The double occupancy of N1 in 1H-1,2,3-triazole from density matrices under an energy cap

1H-1,2,3-Triazole, C₂H₃N₃, is the planar ring NH–N–N–CH–CH, numbered 1 to 5 in that order. The ring atoms lie on a circle in the yz plane, with z pointing from its centre to N1 and numbers increasing from +z towards +y, and outside bonds are radial. It has N1–N2 = 1.34, N2–N3 = 1.29, N3–C4 = 1.36, C4–C5 = 1.38, C5–N1 = 1.35, N–H = 1.01 and C–H = 1.09 Å. Ĥ is the Coulomb Hamiltonian of 6 π electrons (30 more are frozen) in 5 orbitals: π₁² π₂² π₃² of Hartree–Fock (RHF) in cc-pVDZ, and the 2 virtual π combinations closest to the STO-3G space. Its rounded integrals define a finite-basis problem, not the continuum one. Energies are in mEh, with totals counted from E(RHF) = −240.786 Eh. The Fock levels are π₁ −641 (38% on N1), π₂ −422 (41% on N3), π₃ −357 (36% on C4), π₄ 228 (37% on N2) and π₅ 318 (45% on C4). Percentages are uncertified weights of orbitals on atoms and, below, of vectors in excitations i → a of the RHF determinant (only the largest are listed).

ψ is the lowest of 50 ¹A′ states (in Cs), and A is the double occupancy of N1, n↑n↓ in its atomic π orbital. Operators are projected on these states. Atomic orbitals are the valence STO-3G functions, projected on the active orbitals and Löwdin-orthogonalized. Enclose ⟨A⟩ in ψ by semidefinite programs over the 190 elements of the one- and two-electron density matrices, given the electron number N, the spin S and an upper bound U on the energy. Bounds are rounded outwards. Widths are taken from the printed bounds; other table entries, intermediate steps and diagnostics use unrounded values.

On the ¹A′ states, verified factorizations give A₋ = 0 ≤ A ≤ A₊ = 1. Every state has ⟨O†O⟩ ≥ 0 for O ~ aa (D), a†a† (Q) and a†a (G), and ⟨O†O + OO†⟩ ≥ 0 for aaa (T1) and a†aa (T2). For O ~ a†a that keep its spin and spatial symmetry, the eigenstate ψ also obeys 10 Brillouin equations ⟨[Ĥ, O]⟩ = 0 (B) and, being the lowest, stability, ⟨[O†, [Ĥ, O]]⟩ ≥ 0 (St). So ⟨A⟩ lies between the extremes of A over all density matrices that pass these tests and have ⟨Ĥ⟩ ≤ U; no gap is needed. With U = −56.63, from full CI, verified dual solutions give these intervals, whose widths are in units of 0.0221, the distance from RHF's 0.6056 to the uncertified true 0.5835:
conditions | largest block | seconds | energy ≥ | ⟨A⟩ | width
D and occupations ≤ 2 | 15 | 0.047 | −1228 | [A₋, 2.01] | 91
DQ | 15 | 0.071 | −113 | [0.21, 0.86] | 29
DQG | 25 | 0.12 | −60.6 | [0.48, 0.67] | 8.6
DQG + B | 25 | 0.12 | −60.6 | [0.52, 0.63] | 5.0
DQG + T1 + T2 | 125 | 1.2 | −56.656 | [0.576, 0.591] | 0.68
DQG + T1 + T2 + B | 125 | 1.2 | −56.656 | [0.5793, 0.5873] | 0.36

B removes 42% of the DQG width. It cannot raise the energy bound, since the relaxed set is closed under orbital rotations. T1 and T2 take the distance from that bound to U from 3.97 to 0.026, for which a square-root law predicts a width of 0.19×√(0.026/3.97) ≈ 0.015; it is 0.015. Keeping occupations between 0 and 2, DQG + B gives [0.50, 0.64] without D, [0.41, 0.65] without Q and [0.34, 0.72] without G.

On states of this N and S, with the squares O†O sorted by O's spin, the DQG certificates read, with rounded multipliers, A − 0.48 ⪰ 0.0118(U − Ĥ) + squares, whose mean in ψ includes 38% from singlet G, 24% from singlet Q and 16% from triplet G; and 0.67 − A ⪰ 0.0112(U − Ĥ) + squares, whose mean in ψ includes 35% from singlet G, 32% from singlet Q and 14% from singlet D. DQG's extreme one-electron density matrices (uncertified) differ most in:
element | at the minimum | in ψ | at the maximum
π₂–π₄ | −0.077 | 0.002 | 0.088
π₁–π₄ | 0.071 | 0.008 | −0.048
π₃–π₄ | −0.014 | 0.015 | 0.048
π₂–π₅ | −0.022 | 0.002 | 0.030
The minimum has |⟨[Ĥ, O]⟩| = 78 for the rotation of π₁ into π₄, and a violated doublet T2 condition, led by a†(π₄) a(π₅) a(π₃). The maximum has |⟨[Ĥ, O]⟩| = 76 for the rotation of π₁ into π₄, and a violated doublet T2 condition, led by a†(π₃) a(π₂) a(π₄).

Looser caps give these intervals, beside the extremes over genuine states under the same cap:
cap U | all ¹A′ states (uncertified) | DQG | DQG + B | DQG + B + St
none | – | [A₋, A₊] | [A₋, A₊] | [A₋, 0.90]
0 (RHF) | [0.24, 0.88] | [0.22, 0.90] | [0.34, 0.74] | [0.34, 0.73]
−55.1 (CISD) | [0.53, 0.64] | [0.46, 0.69] | [0.51, 0.64] | [0.51, 0.64]
−56.63 (full CI) | [0.5799, 0.5870] | [0.48, 0.67] | [0.52, 0.63] | [0.52, 0.63]

Under the RHF cap, DQG + B gives a narrower interval than perfect knowledge of which density matrices belong to states would. The RHF value, 0.60563, is first excluded by DQG + T1 + T2, and DQG + T1 + T2 + B proves that correlation in this space lowers ⟨A⟩ by 0.0183 to 0.0264.